³³S in Elliott's model with pairing: Casimir bounds

³³S is modelled as eight protons and nine neutrons in the sd shell, a finite basis of six oscillator orbitals, outside ¹⁶O. In MeV,
H = −0.02 Q·Q − 0.2 P,
where Q = Σ √(16π/5) r²Y₂ is Elliott's quadrupole operator within the shell (oscillator length 1), and P is isovector pairing, which has the eigenvalue 6 on one fully coherent L = S = 0 pair. Bound the ground-state energy E.

After allowing for any numerical error, bounds are rounded outwards (lower ones down, upper ones up). Gaps come from the printed numbers.

E is at least the sum of the terms' separate minima, which group theory bounds. Q·Q = 4C − 3L(L + 1) ≤ 4C, with the SU(3) Casimir C = λ² + μ² + λμ + 3λ + 3μ. The orbital symmetry is a Young diagram of 17 boxes, with at most four columns (for the four spin–isospin states). Its greatest C comes from giving its rows to orbitals (n_z, n_x, n_y) in an extreme order, with λ = Σ(n_z − n_x) and μ = Σ(n_x − n_y). For [4 4 4 4 1],
4·(2,0,0) + 4·(1,1,0) + 4·(1,0,1) + 4·(0,2,0) + (0,1,1) = (16, 13, 5), so (λ, μ) = (3, 8) and C = 130.
The best eight of the ten diagrams are:
diagram | quanta | (λ, μ) | C | −0.08 C
[4 4 4 4 1] | (16, 13, 5) | (3, 8) | 130 | −10.4
[4 4 4 3 2] | 4·(2,0,0) + 4·(1,1,0) + 4·(0,2,0) + 3·(1,0,1) + 2·(0,1,1) = (15, 14, 5) | (1, 9) | 121 | −9.68
[4 4 4 3 1 1] | 4·(2,0,0) + 4·(1,1,0) + 4·(0,2,0) + 3·(1,0,1) + (0,1,1) + (0,0,2) = (15, 13, 6) | (2, 7) | 94 | −7.52
[4 4 3 3 3] | 4·(2,0,0) + 4·(1,1,0) + 3·(1,0,1) + 3·(0,2,0) + 3·(0,1,1) = (15, 13, 6) | (2, 7) | 94 | −7.52
[4 4 4 2 2 1] | 4·(2,0,0) + 4·(1,1,0) + 4·(0,2,0) + 2·(1,0,1) + 2·(0,1,1) + (0,0,2) = (14, 14, 6) | (0, 8) | 88 | −7.04
[4 4 3 3 2 1] | 4·(2,0,0) + 4·(1,1,0) + 3·(1,0,1) + 3·(0,2,0) + 2·(0,1,1) + (0,0,2) = (15, 12, 7) | (3, 5) | 73 | −5.84
[4 4 3 2 2 2] | 4·(2,0,0) + 4·(1,1,0) + 3·(1,0,1) + 2·(0,2,0) + 2·(0,1,1) + 2·(0,0,2) = (15, 10, 9) | (5, 1) | 49 | −3.92
[4 3 3 3 3 1] | 4·(2,0,0) + 3·(1,1,0) + 3·(1,0,1) + 3·(0,2,0) + 3·(0,1,1) + (0,0,2) = (14, 12, 8) | (2, 4) | 46 | −3.68

The SO(5) quasi-spin Casimir gives P = (17 − v)(13 − v)/8 + [t(t + 1) − T(T + 1)]/2, when v nucleons of isospin t are unpaired. For T ≥ 1/2, its greatest values are 24 at (v, t, T) = (1, 1/2, 1/2), 45/2 at (1, 1/2, 3/2), 20 at (1, 1/2, 5/2), 19 at (3, 3/2, 1/2) and 35/2 at (3, 1/2, 1/2). Together, E ≥ −10.4 − 0.2·24 = −15.2 MeV.

The density-matrix conditions DQG (⟨O†O⟩ ≥ 0 for O quadratic in the nucleon operators) and T1, T2 (⟨O†O + OO†⟩ ≥ 0 for cubic O), averaged over isospin with ⟨T²⟩ ≥ 3/4, treat the terms together. The caps Q·Q ≤ 520 and P ≤ 24 can be added to them. Gaps to the best upper bound are shares of the quadrupole energy's cap, 10.4 MeV, and the relaxations' means are uncertified.
method | bound | gap | ⟨Q·Q⟩ | ⟨P⟩ | time
separate minima | ≥ −15.20 | 18% | – | – | –
DQG | ≥ −17.65 | 42% | 615.99 | 26.62 | 80 ms
DQG, caps | ≥ −15.20 | 18% | 520.00 | 24.00 | 70 ms
DQG, T1, T2 | ≥ −15.50 | 21% | 567.61 | 20.72 | 0.7 s
DQG, T1, T2, caps | ≥ −15.15 | 18% | 520.00 | 23.70 | 0.8 s
Hartree–Fock | ≤ −11.51 | – | 455.65 | 11.99 | 80 ms
diagonalization | ≤ −13.29 | – | 505.58 | 15.92 | 1 s

The DQG optimum exceeds Q·Q's cap by 95.99 and P's cap by 2.62. Adding one cap alone raises its bound to −15.86 for Q·Q and −17.29 for P. With T1 and T2, the optimum exceeds Q·Q's cap by 47.61. In the best trial state, the terms fall short of their caps by 0.02·(520 − 505.58) ≈ 0.29 MeV (Q·Q) and 0.2·(24 − 15.92) ≈ 1.62 MeV (P). In all, −15.15 ≤ E ≤ −13.29 MeV, with the lower bound from the row for DQG, T1, T2 and caps, whose own certificate isn't printed. Since no other term can pass its cap, the ground state has ⟨Q·Q⟩ ≥ (13.29 − 0.2·24)/0.02 ≥ 424.